Onsager's bound for 50 line charges in a round harmonic trap

50 classical line charges (or point vortices) move in a plane: 6 of kind A (charge q = 2, stiffness s = 1), 40 of kind B (charge q = 2, stiffness s = 2) and 4 of kind C (charge q = 1, stiffness s = 8). A pair at distance r has the energy −qq′ ln r, and the trap gives each particle qsρ²/2, where ρ is its distance from the centre. Enclose the lowest energy E₀.

Bounds are rounded outwards (lower ones down, upper ones up). Percentage gaps come from the printed bounds.

Onsager's idea is to smear each charge over a disc of radius a. By Newton's theorem that can only lower the repulsions, and it adds the self-energy q²(1/8 − ½ ln a). The result is a charged fluid, whose energy is convex in its density, so it can't lie below the fluid's equilibrium.

The fluid. A layer that encloses the charge y balances at ρ² = y/s, and adds (y/2)(1 − ln(y/s)) per unit charge, whose integral is y²(3/8 − ¼ ln(y/s)). Stiffer kinds lie inside, with empty gaps between them.
kind | y | ρ | energy
C | 0 to 4 | 0 to 0.707 | 8.77
B | 4 to 84 | 1.414 to 6.481 | −3950.48
A | 84 to 96 | 9.165 to 9.798 | −1890.30
The total is −5832.01.

Smearing also raises a particle's trap energy by (1/4)qsa². The two costs are least at a² = q/s, when the disc has the fluid's density, and then total q²(3/8 − ½ ln a). The table uses the unrounded a.
kind | a | cost each | cost in all
A | 1.4142 | 0.80685 | 4.84
B | 1 | 1.5 | 60.00
C | 0.3536 | 0.89486 | 3.58
Subtracting 68.42 gives E₀ ≥ −5900.5.

The best of 300 numerical descents gives −5900.5 ≤ E₀ ≤ −5889.0. Its particles lie at these ρ:
kind | fluid | crystal | 2a | median distance to the nearest particle of any kind
A | 9.17–9.80 | 6 at 9.42–9.43 | 2.83 | 3.93
B | 1.41–6.48 | 8 at 2.33–2.39, 13 at 3.91–4.08, 19 at 5.52–5.78 | 2.00 | 1.75
C | 0.00–0.71 | 4 at 0.43 | 0.71 | 0.61

Overlapping discs account for 0.9% of the gap (uncertified, from unrounded values): 76 BB pairs within 2.00, the closest at 1.70 (0.9%) and 4 CC pairs within 0.71, the closest at 0.61 (under 0.1%). The rest is the smeared crystal's energy above the fluid's. Relative to Σq² = 188, the gap is 6.1%. Other shapes, each at its best size, do no better:
smearing | lower bound | gap
hollow rings | −5909.5 | 11%
Gaussian clouds | −5904.1 | 8.0%
discs of one radius, 0.96 | −5906.4 | 9.3%